# Squares that vanish on the high-spin state: the three half-filled orbitals of FeCO⁺, taken as a quartet

FeCO⁺. It lies along z. We keep 3 electrons in 3 localized ROHF/def2-SVP orbitals of the quartet, and freeze the other 36. Half filled in the mean field: 1 = dxy(Fe), 2 = dyz(Fe), 3 = d′(Fe).

H = Σ h_pq E_pq + ½ Σ (pq|rs) (E_pq E_rs − δ_qr E_ps), where E_pq = a†_p↑ a_q↑ + a†_p↓ a_q↓. It is defined by these rounded integrals, in millihartree, with h_pq = h_qp and (pq|rs) = (qp|rs) = (rs|pq). Any others are zero.
h11 = −2286, h22 = −2255, h33 = −2233
(11|11) = 888, (11|22) = 801, (11|33) = 798, (22|22) = 848, (22|33) = 775, (33|33) = 834
(12|12) = 33, (13|13) = 32, (23|23) = 32

Proved bounds are rounded outwards. Means, estimates and other approximate numbers below are rounded one at a time, so a list of them can miss its exact total in the last digit, and one that shows as zero may just be small.

The determinant |↑↑↑⟩, with every spin up, is the only one with its spin, so it is an exact eigenstate. Its energy is E₀ = −2286 − 2255 − 2233 + 801 + 798 + 775 − 33 − 32 − 32 = −4497. Is it the lowest state of 3 electrons, and by how much? The aim is to decide that by writing H − E₀ as a sum of squares |A|² = A†A with nothing left over.

Diagonalizing in floating point finds no lower state, so try to prove that there is none.

## Which squares can appear

The squares must add up to zero in this state, so each A must annihilate it. Write E12 for E_pq with p = 1 and q = 2, n1 = E11 and T12 = E12 + E21. The state has no singlet pair to remove and no room to add one, so P_pp = a_p↓ a_p↑ and P_pq = a_q↓ a_p↑ + a_p↓ a_q↑ annihilate it, and so do their adjoints. No electron can move either, so E_pq − δ_pq annihilates it too. Operators that remove a triplet pair don't, so the repulsion of triplet pairs has to be disposed of in some other way. Between the pairs pq and rs it is (pr|qs) − (ps|qr), with the lower triangle
12: 768
13: 0, 766
23: 0, 0, 743

## Cancelling the triplet repulsion

Each electron has two partners, so for any symmetric matrix λ we may subtract λ(1) + λ(2) from the repulsion of every pair if we add 2 λ to h. With three orbitals, λ has just as many elements as the triplet matrix, and cancels it exactly. The diagonal needs λ_pp + λ_qq = (pp|qq) − (pq|pq), and the rest λ_pq = (pq|rr) − (pr|rq), where r is the third orbital:
λ11 = 395.5, λ22 = 372.5, λ33 = 370.5

What remains is H − E₀ = Σ M_xy P_x†P_y + f. Between the pairs pq and rs, M is half of (pr|qs) + (ps|qr) for the shifted repulsion:
P11: 97
P22: 33, 103
P33: 32, 32, 93
P12: 0, 0, 0, 33
P13: 0, 0, 0, 0, 32
P23: 0, 0, 0, 0, 0, 32
The one-electron part f vanishes in the high-spin state. With its highest level taken as zero, it is
f = 21 − 3 n1 − 18 n2

## Paying for the one-electron part

Let N_s = Σ |P_pp|² + ½ Σ_{p<q} |P_pq|² count the singlet pairs. It equals (3.75 − S(S + 1))/2 for total spin S, and so does the same sum for the adjoints. Call the margin of a matrix the largest γ for which its quadratic form is still a sum of squares after subtracting γ N_s. It is the lowest eigenvalue between normalized pairs, which we round down and check exactly. M has the margin 62.8, but f favours pairing the electrons in its lowest eigenvectors, and has to be paid for first.

The squares of the adjoints supply one-electron terms. For different p, q and r,
P_pp P_pp† − P_pp† P_pp = 1 − n_p
P_pq P_pq† − P_pq† P_pq = 2 − n_p − n_q
P_pq P_pp† − P_pp† P_pq = −E_pq
P_rq P_rp† − P_rp† P_rq = −E_pq
So look for a symmetric Q with Σ Q_xy (P_y P_x† − P_x† P_y) = f, up to a multiple of the fixed number of electrons. Then what remains is Σ Q_xy P_y P_x† + Σ (M − Q)_xy P_x†P_y. The simplest solution pays for each level with its own P_pp, and for each hop with the P_pp of the lower of its two orbitals:
Q(P11, P11) = 3, Q(P22, P22) = 18
Q has the margin 0 and M − Q has 55, so H − E₀ ≥ 55 N_s.

There are more unknowns than equations, so the other pairs can share the load. A numerical search for the largest total margin reaches about 62.8 (computed, not proved), and its rounded Q is
Q(P11, P11) = 11, Q(P22, P22) = 26, Q(P33, P33) = 10, Q(P12, P12) = 2, Q(P11, P22) = 15, Q(P11, P33) = 11, Q(P22, P33) = 15
Q has the margin −0.6 and M − Q has 62, so H − E₀ ≥ 61.4 N_s.

## Result

So it is proved that the multiplet with S = 3/2 is the only ground state of this Hamiltonian, as Hund's first rule would suggest, with the energy −4497 exactly, and that every other spin lies above it by at least the amount in the table. Only these orbitals take part, and they were optimized for one spin, so this doesn't settle the molecule's own spin.
The last column comes from diagonalizing in floating point, and isn't part of the proof.

| S | N_s | lower bound on its energy minus E₀ | computed |
| --- | --- | --- | --- |
| 1/2 | 1.5 | 92.1 | 95.5 |

# The same method for the three half-filled orbitals of FeCO⁺ with its Fe–C bond stretched to 2.55 Å, taken as a quartet

FeCO⁺, with its Fe–C bond stretched from 1.84 to 2.55 Å. It lies along z. We keep 3 electrons in 3 localized ROHF/def2-SVP orbitals of the quartet, and freeze the other 36. Half filled in the mean field: 1 = dxy(Fe), 2 = dyz(Fe), 3 = d′(Fe).

H = Σ h_pq E_pq + ½ Σ (pq|rs) (E_pq E_rs − δ_qr E_ps), where E_pq = a†_p↑ a_q↑ + a†_p↓ a_q↓. It is defined by these rounded integrals, in millihartree, with h_pq = h_qp and (pq|rs) = (qp|rs) = (rs|pq). Any others are zero.
h11 = −2246, h22 = −2244, h33 = −2237
(11|11) = 877, (11|22) = 808, (11|33) = 806, (22|22) = 873, (22|33) = 805, (33|33) = 869
(12|12) = 33, (13|13) = 34, (23|23) = 33

The determinant |↑↑↑⟩, with every spin up, is the only one with its spin, so it is an exact eigenstate. Its energy is E₀ = −2246 − 2244 − 2237 + 808 + 806 + 805 − 33 − 34 − 33 = −4408. Is it the lowest state of 3 electrons, and by how much? The aim is to decide that by writing H − E₀ as a sum of squares |A|² = A†A with nothing left over.

Diagonalizing in floating point finds no lower state, so try to prove that there is none.

## Which squares can appear

The state has no singlet pair to remove and no room to add one, so P_pp = a_p↓ a_p↑ and P_pq = a_q↓ a_p↑ + a_p↓ a_q↑ annihilate it, and so do their adjoints. Operators that remove a triplet pair don't, so the repulsion of triplet pairs has to be disposed of in some other way. Between the pairs pq and rs it is (pr|qs) − (ps|qr), with the lower triangle
12: 775
13: 0, 772
23: 0, 0, 772

## Cancelling the triplet repulsion

Each electron has two partners, so for any symmetric matrix λ we may subtract λ(1) + λ(2) from the repulsion of every pair if we add 2 λ to h. The diagonal needs λ_pp + λ_qq = (pp|qq) − (pq|pq), and the rest λ_pq = (pq|rr) − (pr|rq), where r is the third orbital:
λ11 = 387.5, λ22 = 387.5, λ33 = 384.5

What remains is H − E₀ = Σ M_xy P_x†P_y + f. Between the pairs pq and rs, M is half of (pr|qs) + (ps|qr) for the shifted repulsion:
P11: 102
P22: 33, 98
P33: 34, 33, 100
P12: 0, 0, 0, 33
P13: 0, 0, 0, 0, 34
P23: 0, 0, 0, 0, 0, 33
The one-electron part f vanishes in the high-spin state. With its highest level taken as zero, it is
f = 4 − 3 n1 − n2

## Paying for the one-electron part

Let N_s = Σ |P_pp|² + ½ Σ_{p<q} |P_pq|² count the singlet pairs. It equals (3.75 − S(S + 1))/2 for total spin S, and so does the same sum for the adjoints. M has the margin 65.9, but f favours pairing the electrons in its lowest eigenvectors, and has to be paid for first.

The simplest solution pays for each level with its own P_pp, and for each hop with the P_pp of the lower of its two orbitals:
Q(P11, P11) = 3, Q(P22, P22) = 1
Q has the margin 0 and M − Q has 64.9, so H − E₀ ≥ 64.9 N_s.

A numerical search for the largest total margin reaches about 65.9 (computed, not proved), and its rounded Q gains only 0.4 over the simplest solution, so we keep the simplest one.

## Result

So it is proved that the multiplet with S = 3/2 is the only ground state of this Hamiltonian, as Hund's first rule would suggest, with the energy −4408 exactly, and that every other spin lies above it by at least the amount in the table. Only these orbitals take part, and they were optimized for one spin, so this doesn't settle the molecule's own spin.
The last column comes from diagonalizing in floating point, and isn't part of the proof.

| S | N_s | lower bound on its energy minus E₀ | computed |
| --- | --- | --- | --- |
| 1/2 | 1.5 | 97.35 | 99.0 |

# The same method for the three half-filled orbitals of FeCO⁺ with its Fe–C bond stretched to 4.45 Å, taken as a quartet

FeCO⁺, with its Fe–C bond stretched from 1.84 to 4.45 Å. It lies along z. We keep 3 electrons in 3 localized ROHF/def2-SVP orbitals of the quartet, and freeze the other 36. Half filled in the mean field: 1 = dxy(Fe), 2 = dyz(Fe), 3 = d′(Fe).

H = Σ h_pq E_pq + ½ Σ (pq|rs) (E_pq E_rs − δ_qr E_ps), where E_pq = a†_p↑ a_q↑ + a†_p↓ a_q↓. It is defined by these rounded integrals, in millihartree, with h_pq = h_qp and (pq|rs) = (qp|rs) = (rs|pq). Any others are zero.
h11 = −2263, h22 = −2264, h33 = −2263
(11|11) = 876, (11|22) = 809, (11|33) = 809, (22|22) = 876, (22|33) = 809, (33|33) = 876
(12|12) = 33, (13|13) = 34, (23|23) = 33

The determinant |↑↑↑⟩, with every spin up, is the only one with its spin, so it is an exact eigenstate. Its energy is E₀ = −2263 − 2264 − 2263 + 809 + 809 + 809 − 33 − 34 − 33 = −4463. Is it the lowest state of 3 electrons, and by how much? The aim is to decide that by writing H − E₀ as a sum of squares |A|² = A†A with nothing left over.

Diagonalizing in floating point finds no lower state, so try to prove that there is none.

## Which squares can appear

The state has no singlet pair to remove and no room to add one, so P_pp = a_p↓ a_p↑ and P_pq = a_q↓ a_p↑ + a_p↓ a_q↑ annihilate it, and so do their adjoints. Operators that remove a triplet pair don't, so the repulsion of triplet pairs has to be disposed of in some other way. Between the pairs pq and rs it is (pr|qs) − (ps|qr), with the lower triangle
12: 776
13: 0, 775
23: 0, 0, 776

## Cancelling the triplet repulsion

Each electron has two partners, so for any symmetric matrix λ we may subtract λ(1) + λ(2) from the repulsion of every pair if we add 2 λ to h. The diagonal needs λ_pp + λ_qq = (pp|qq) − (pq|pq), and the rest λ_pq = (pq|rr) − (pr|rq), where r is the third orbital:
λ11 = 387.5, λ22 = 388.5, λ33 = 387.5

What remains is H − E₀ = Σ M_xy P_x†P_y + f. Between the pairs pq and rs, M is half of (pr|qs) + (ps|qr) for the shifted repulsion:
P11: 101
P22: 33, 99
P33: 34, 33, 101
P12: 0, 0, 0, 33
P13: 0, 0, 0, 0, 34
P23: 0, 0, 0, 0, 0, 33
The one-electron part f vanishes in the high-spin state. With its highest level taken as zero, it is
f = 2 − n1 − n3

## Paying for the one-electron part

Let N_s = Σ |P_pp|² + ½ Σ_{p<q} |P_pq|² count the singlet pairs. It equals (3.75 − S(S + 1))/2 for total spin S, and so does the same sum for the adjoints. M has the margin 66, but f favours pairing the electrons in its lowest eigenvectors, and has to be paid for first.

The simplest solution pays for each level with its own P_pp, and for each hop with the P_pp of the lower of its two orbitals:
Q(P11, P11) = 1, Q(P33, P33) = 1
Q has the margin 0 and M − Q has 66, so H − E₀ ≥ 66 N_s.

A numerical search for the largest total margin reaches about 66.0 (computed, not proved), and its rounded Q gains nothing over the simplest solution, so we keep the simplest one.

## Result

So it is proved that the multiplet with S = 3/2 is the only ground state of this Hamiltonian, as Hund's first rule would suggest, with the energy −4463 exactly, and that every other spin lies above it by at least the amount in the table. Only these orbitals take part, and they were optimized for one spin, so this doesn't settle the molecule's own spin.
The last column comes from diagonalizing in floating point, and isn't part of the proof.

| S | N_s | lower bound on its energy minus E₀ | computed |
| --- | --- | --- | --- |
| 1/2 | 1.5 | 99 | 99.0 |

# The same method for the three half-filled orbitals of V(NH)(SH)⁻ with its V–S bond stretched to 2.65 Å, taken as a quartet

V(NH)(SH)⁻, linear at the metal, with its V–S bond stretched from 2.34 to 2.65 Å. It lies in the xy plane. Bond lengths in Å: V–N 1.70. We keep 3 electrons in 3 localized ROHF/def2-SVP orbitals of the quartet, and freeze the other 46. Half filled in the mean field: 1 = sd(V), 2 = d(V), 3 = dxz(V).

H = Σ h_pq E_pq + ½ Σ (pq|rs) (E_pq E_rs − δ_qr E_ps), where E_pq = a†_p↑ a_q↑ + a†_p↓ a_q↓. It is defined by these rounded integrals, in millihartree, with h_pq = h_qp and (pq|rs) = (qp|rs) = (rs|pq). Any others are zero.
h11 = −1122, h22 = −1388, h33 = −1388, h12 = 4
(11|11) = 458, (11|22) = 527, (11|33) = 527, (22|22) = 722, (22|33) = 692, (33|33) = 723
(12|12) = 27, (13|13) = 27, (23|23) = 15
(11|12) = −2, (22|12) = −2, (33|12) = −2

The determinant |↑↑↑⟩, with every spin up, is the only one with its spin, so it is an exact eigenstate. Its energy is E₀ = −1122 − 1388 − 1388 + 527 + 527 + 692 − 27 − 27 − 15 = −2221. Is it the lowest state of 3 electrons, and by how much? The aim is to decide that by writing H − E₀ as a sum of squares |A|² = A†A with nothing left over.

Diagonalizing in floating point finds no lower state, so try to prove that there is none.

## Which squares can appear

The state has no singlet pair to remove and no room to add one, so P_pp = a_p↓ a_p↑ and P_pq = a_q↓ a_p↑ + a_p↓ a_q↑ annihilate it, and so do their adjoints. Operators that remove a triplet pair don't, so the repulsion of triplet pairs has to be disposed of in some other way. Between the pairs pq and rs it is (pr|qs) − (ps|qr), with the lower triangle
12: 500
13: 0, 500
23: 0, −2, 677

## Cancelling the triplet repulsion

Each electron has two partners, so for any symmetric matrix λ we may subtract λ(1) + λ(2) from the repulsion of every pair if we add 2 λ to h. The diagonal needs λ_pp + λ_qq = (pp|qq) − (pq|pq), and the rest λ_pq = (pq|rr) − (pr|rq), where r is the third orbital:
λ11 = 161.5, λ22 = 338.5, λ33 = 338.5, λ12 = −2

What remains is H − E₀ = Σ M_xy P_x†P_y + f. Between the pairs pq and rs, M is half of (pr|qs) + (ps|qr) for the shifted repulsion:
P11: 135
P22: 27, 45
P33: 27, 15, 46
P12: 0, 0, 0, 27
P13: 0, 0, 0, 0, 27
P23: 0, 0, 0, 0, 0, 15
The one-electron part f vanishes in the high-spin state. With its highest level taken as zero, it is
f = 88 − 88 n1

## Paying for the one-electron part

Let N_s = Σ |P_pp|² + ½ Σ_{p<q} |P_pq|² count the singlet pairs. It equals (3.75 − S(S + 1))/2 for total spin S, and so does the same sum for the adjoints. M has the margin 30, but f favours pairing the electrons in its lowest eigenvectors, and has to be paid for first.

The simplest solution pays for each level with its own P_pp, and for each hop with the P_pp of the lower of its two orbitals:
Q(P11, P11) = 88
Q has the margin 0 and M − Q has 14.9, so H − E₀ ≥ 14.9 N_s.

A numerical search for the largest total margin reaches about 30.0 (computed, not proved), and its rounded Q is
Q(P11, P11) = 77, Q(P22, P22) = 1, Q(P33, P33) = 1, Q(P12, P12) = 12, Q(P13, P13) = 12, Q(P11, P22) = 7, Q(P11, P33) = 6, Q(P22, P33) = 1
Q has the margin −0.1 and M − Q has 29.2, so H − E₀ ≥ 29.1 N_s.

## Result

So it is proved that the multiplet with S = 3/2 is the only ground state of this Hamiltonian, as Hund's first rule would suggest, with the energy −2221 exactly, and that every other spin lies above it by at least the amount in the table. Only these orbitals take part, and they were optimized for one spin, so this doesn't settle the molecule's own spin.
The last column comes from diagonalizing in floating point, and isn't part of the proof.

| S | N_s | lower bound on its energy minus E₀ | computed |
| --- | --- | --- | --- |
| 1/2 | 1.5 | 43.65 | 57.0 |

# The same method for the three half-filled orbitals of CoSH⁻ with its Co–S bond stretched to 2.95 Å, taken as a quartet

CoSH⁻, with its Co–S bond stretched from 2.23 to 2.95 Å. It lies in the xy plane. Bond lengths in Å: S–H 1.34. We keep 3 electrons in 3 localized ROHF/def2-SVP orbitals of the quartet, and freeze the other 42. Half filled in the mean field: 1 = s(Co), 2 = d(Co), 3 = d′(Co).

H = Σ h_pq E_pq + ½ Σ (pq|rs) (E_pq E_rs − δ_qr E_ps), where E_pq = a†_p↑ a_q↑ + a†_p↓ a_q↓. It is defined by these rounded integrals, in millihartree, with h_pq = h_qp and (pq|rs) = (qp|rs) = (rs|pq). Any others are zero.
h11 = −623, h22 = −1350, h33 = −1334, h12 = 2, h13 = −69
(11|11) = 235, (11|22) = 300, (11|33) = 302, (22|22) = 924, (22|33) = 836, (33|33) = 910
(12|12) = 4, (13|13) = 9, (23|23) = 40
(11|13) = 3, (22|12) = −1, (22|13) = 46, (33|12) = −1, (33|13) = 47
(12|23) = 4

The determinant |↑↑↑⟩, with every spin up, is the only one with its spin, so it is an exact eigenstate. Its energy is E₀ = −623 − 1350 − 1334 + 300 + 302 + 836 − 4 − 9 − 40 = −1922. Is it the lowest state of 3 electrons, and by how much? The aim is to decide that by writing H − E₀ as a sum of squares |A|² = A†A with nothing left over.

Diagonalizing in floating point finds no lower state, so try to prove that there is none.

## Which squares can appear

The state has no singlet pair to remove and no room to add one, so P_pp = a_p↓ a_p↑ and P_pq = a_q↓ a_p↑ + a_p↓ a_q↑ annihilate it, and so do their adjoints. Operators that remove a triplet pair don't, so the repulsion of triplet pairs has to be disposed of in some other way. Between the pairs pq and rs it is (pr|qs) − (ps|qr), with the lower triangle
12: 296
13: 0, 293
23: −42, −1, 796

## Cancelling the triplet repulsion

Each electron has two partners, so for any symmetric matrix λ we may subtract λ(1) + λ(2) from the repulsion of every pair if we add 2 λ to h. The diagonal needs λ_pp + λ_qq = (pp|qq) − (pq|pq), and the rest λ_pq = (pq|rr) − (pr|rq), where r is the third orbital:
λ11 = −103.5, λ22 = 399.5, λ33 = 396.5, λ12 = −1, λ13 = 42

What remains is H − E₀ = Σ M_xy P_x†P_y + f. Between the pairs pq and rs, M is half of (pr|qs) + (ps|qr) for the shifted repulsion:
P11: 442
P22: 4, 125
P33: 9, 40, 117
P12: 1, 0, 0, 4
P13: −39, 4, 5, 0, 9
P23: 0, 0, 0, 4, 0, 40
The one-electron part f vanishes in the high-spin state. With its highest level taken as zero, it is
f = 299 − 289 n1 − 10 n2 + 15 T13

## Paying for the one-electron part

Let N_s = Σ |P_pp|² + ½ Σ_{p<q} |P_pq|² count the singlet pairs. It equals (3.75 − S(S + 1))/2 for total spin S, and so does the same sum for the adjoints. M has the margin 7.1, but f favours pairing the electrons in its lowest eigenvectors, and has to be paid for first.

The simplest solution pays for each level with its own P_pp, and for each hop with the P_pp of the lower of its two orbitals:
Q(P11, P11) = 289, Q(P22, P22) = 10, Q(P11, P13) = −15
Q has the margin −1.6 and M − Q has 7, so H − E₀ ≥ 5.4 N_s.

A numerical search for the largest total margin reaches about 7.1 (computed, not proved), and its rounded Q is
Q(P11, P11) = 292, Q(P22, P22) = 11, Q(P13, P13) = 1, Q(P23, P23) = 3, Q(P11, P13) = −15, Q(P11, P23) = −5
Q has the margin 0 and M − Q has 6.8, so H − E₀ ≥ 6.8 N_s.

## Result

So it is proved that the multiplet with S = 3/2 is the only ground state of this Hamiltonian, as Hund's first rule would suggest, with the energy −1922 exactly, and that every other spin lies above it by at least the amount in the table. Only these orbitals take part, and they were optimized for one spin, so this doesn't settle the molecule's own spin.
The last column comes from diagonalizing in floating point, and isn't part of the proof.

| S | N_s | lower bound on its energy minus E₀ | computed |
| --- | --- | --- | --- |
| 1/2 | 1.5 | 10.2 | 11.3 |

# The same method for one C–C σ bond and one C–H σ bond of the molecule C=C1OO1 with its C1–H6 bond stretched to 2.70 Å

The molecule C₂H₂O₂ (SMILES C=C1OO1, with its heavy atoms numbered from the left), with its C1–H6 bond stretched from 1.07 to 2.70 Å. Bond lengths in Å: C1–C2 1.30. We keep 4 electrons in 4 atom-centred combinations of RHF/6-31G* orbitals, and freeze the other 26. They are 1 = sp(C1→C2), 2 = sp(C2→C1), 3 = sp(C1→H6), 4 = s(H6).

H = Σ h_pq E_pq + ½ Σ (pq|rs) (E_pq E_rs − δ_qr E_ps), where E_pq = a†_p↑ a_q↑ + a†_p↓ a_q↓. It is defined by these rounded integrals, in units of 10 millihartree, with h_pq = h_qp and (pq|rs) = (qp|rs) = (rs|pq). Any others are zero.
h11 = −170, h22 = −168, h33 = −163, h44 = −107, h12 = −72, h13 = −9, h14 = 1, h23 = 3, h34 = −3
(11|11) = 84, (11|22) = 58, (11|33) = 58, (11|44) = 20, (22|22) = 88, (22|33) = 39, (22|44) = 17, (33|33) = 61, (33|44) = 24, (44|44) = 60
(12|12) = 2, (13|13) = 6, (23|23) = 1, (34|34) = 1
(11|12) = 2, (11|13) = 1, (11|23) = −1, (11|34) = −2, (22|12) = 2, (22|23) = −5, (22|24) = −1, (33|13) = 3, (33|23) = 2, (33|34) = −2, (44|13) = 1, (44|23) = 1, (44|34) = −2
(13|14) = −1

The determinant |↑↑↑↑⟩, with every spin up, is the only one with its spin, so it is an exact eigenstate. Its energy is E₀ = −170 − 168 − 163 − 107 + 58 + 58 + 20 + 39 + 17 + 24 − 2 − 6 − 1 − 1 = −402. Is it the lowest state of 4 electrons, and by how much? The aim is to decide that by writing H − E₀ as a sum of squares |A|² = A†A with nothing left over.

Let E be the lowest energy. Diagonalizing in floating point puts it below E₀, so first prove that.

## A trial state

H is small enough to diagonalize numerically, so we use the ground state and its energy to choose a short trial state, allowing up to seven configurations and 26 determinants in all. For an upper bound, mix these configurations, where |02↑↓⟩ means a†_2↑ a†_2↓ a†_3↑ a†_4↓ acting on the vacuum, and so on:
φ1 = |↑↓↑↓⟩ − |↑↓↓↑⟩ − |↓↑↑↓⟩ + |↓↑↓↑⟩
φ2 = |02↑↓⟩ − |02↓↑⟩
φ3 = |20↑↓⟩ − |20↓↑⟩
φ4 = |↑↓02⟩ − |↓↑02⟩
φ5 = |2002⟩
The determinant |↑↓↑↓⟩ has the energy −170 − 168 − 163 − 107 + 58 + 58 + 20 + 39 + 17 + 24 − 6 = −398. By the Slater–Condon rules, the lower triangle of ⟨φi|H + 398|φj⟩ is
φ1: 22
φ2: −280, 32
φ3: −280, 4, 94
φ4: −26, 0, 0, 80
φ5: 0, 0, −16, −140, 68
Take ψ = 10 φ1 + 10 φ2 + 8 φ3 + 2 φ4 + 2 φ5. Then ⟨ψ|H + 398|ψ⟩ = −90824 and ⟨ψ|ψ⟩ = 740, so E ≤ −398 − 90824/740 ≤ −520.73.

That is at least 118.73 below E₀, so the high-spin state isn't the ground state, and something must be left over. The same squares will then bound how much lower the other spins can be.

## Which squares can appear

The state has no singlet pair to remove and no room to add one, so P_pp = a_p↓ a_p↑ and P_pq = a_q↓ a_p↑ + a_p↓ a_q↑ annihilate it, and so do their adjoints. Operators that remove a triplet pair don't, so the repulsion of triplet pairs has to be disposed of in some other way. Between the pairs pq and rs it is (pr|qs) − (ps|qr), with the lower triangle
12: 56
13: −1, 52
14: 0, −1, 20
23: 0, 0, 0, 38
24: 0, 0, 0, 0, 17
34: 0, 0, 1, 0, 1, 23

## Cancelling the triplet repulsion

Each electron has three partners, so for any symmetric matrix λ we may subtract λ(1) + λ(2) from the repulsion of every pair if we add 3 λ to h. The least-squares choice is λ = (v − tr v/6)/2, where v_pq = Σ_r ((pq|rr) − (pr|rq)) is the mean field. Rounded, it is
λ11 = 30, λ22 = 21, λ33 = 22, λ44 = −4, λ13 = 1, λ34 = −1

That leaves a much smaller triplet repulsion w,
12: 5
13: −1, 0
14: 0, 0, −6
23: 1, 0, 0, −5
24: 0, 0, 0, 1, 0
34: 0, 0, 0, 0, 1, 5
Take w_pq,rs to be antisymmetric in p, q and in r, s. Up to one-electron terms, this repulsion is ¼ Σ w_pq,rs (E_rp − δ_rp)†(E_qs − δ_qs), summed over all four indices, which is a quadratic form in operators that annihilate the state. Its lowest eigenvalue is at least −2.67, so it becomes a sum of squares when 2.67 Σ |E_pq − δ_pq|² is added. That sum is four times the number of singlet pairs, so 10.68 comes off the energy of every singlet pair. The one-electron terms, ¾ Σ w_pr,qr E_pq, are −0.75 n1 − 0.75 n4 − 0.75 T13 + 0.75 T34, and they join h.

What remains is H − E₀ ≥ Σ M_xy P_x†P_y + f. Between the pairs pq and rs, M is half of (pr|qs) + (ps|qr) for the shifted repulsion, less 10.68 on the diagonal for each P_pp and 5.34 for each P_pq, as those have the squared norm 2:
P11: 13.32
P22: 2, 35.32
P33: 6, 1, 6.32
P44: 0, 0, 1, 57.32
P12: 2, 2, 0, 0, −0.84
P13: 0, 0, 2, 0, −0.5, 0.66
P14: 0, 0, 0, 0, 0, −1, −8.34
P23: 0, −5, 2, 0, −0.5, 0, 0, −6.84
P24: 0, −1, 0, 0, 0, 0, 0, 0.5, −5.34
P34: −1, 0, −1, −1, 0, 0, 0, 0, 0.5, −1.84
The one-electron part f vanishes in the high-spin state. With its highest level taken as zero, it is
f = 79.5 − 24.25 n2 − 16.25 n3 − 39 n4 − 72 T12 − 6.75 T13 + T14 + 3 T23 − 5.25 T34

## Paying for the one-electron part

Let N_s = Σ |P_pp|² + ½ Σ_{p<q} |P_pq|² count the singlet pairs. It equals (6 − S(S + 1))/2 for total spin S, and so does the same sum for the adjoints. M has the margin −16.91, but f favours pairing the electrons in its lowest eigenvectors, and has to be paid for first.

The simplest solution pays for each level with its own P_pp, and for each hop with the P_pp of the lower of its two orbitals:
Q(P22, P22) = 24.25, Q(P33, P33) = 16.25, Q(P44, P44) = 39, Q(P22, P12) = 72, Q(P22, P23) = −3, Q(P33, P13) = 6.75, Q(P44, P14) = −1, Q(P44, P34) = 5.25
Q has the margin −90.51 and M − Q has −94.73, so H − E₀ ≥ −185.24 N_s.

A numerical search for the largest total margin reaches about −70.07 (computed, not proved), and its rounded Q is
Q(P11, P11) = 16.65, Q(P22, P22) = 37.7, Q(P33, P33) = 14.6, Q(P44, P44) = 40.55, Q(P12, P12) = 17.6, Q(P13, P13) = 16.3, Q(P14, P14) = 12.1, Q(P23, P23) = 15.3, Q(P24, P24) = 16.3, Q(P34, P34) = 32.7, Q(P11, P22) = 23.9, Q(P11, P33) = 1.9, Q(P11, P12) = 16.9, Q(P11, P13) = 2.45, Q(P11, P14) = −0.2, Q(P11, P23) = 1.4, Q(P11, P24) = −0.4, Q(P22, P33) = 1.1, Q(P22, P12) = 25.4, Q(P22, P13) = −3.5, Q(P22, P14) = 0.1, Q(P22, P23) = −4.7, Q(P22, P24) = −0.1, Q(P22, P34) = −0.4, Q(P33, P12) = 1.3, Q(P33, P13) = 3.9, Q(P33, P23) = 2.6, Q(P33, P34) = 1.2, Q(P44, P14) = −0.3, Q(P44, P34) = 4.25, Q(P12, P23) = −1, Q(P12, P24) = −0.2, Q(P12, P34) = −0.2, Q(P13, P14) = −0.4, Q(P13, P23) = 15.7, Q(P13, P24) = −0.1, Q(P13, P34) = −0.3, Q(P14, P23) = −0.1, Q(P14, P24) = 14, Q(P14, P34) = 1.4, Q(P23, P24) = 0.2, Q(P23, P34) = 0.1, Q(P24, P34) = −0.9
Q has the margin −0.14 and M − Q has −70.32, so H − E₀ ≥ −70.46 N_s.

## Result

So it is proved that the ground state of this Hamiltonian lies between 118.73 and 211.38 below the high-spin state, and that each spin obeys the bound in the table.
The last column comes from diagonalizing in floating point, and isn't part of the proof.

| S | N_s | lower bound on its energy minus E₀ | computed |
| --- | --- | --- | --- |
| 1 | 2 | −140.92 | −120.33 |
| 0 | 3 | −211.38 | −122.32 |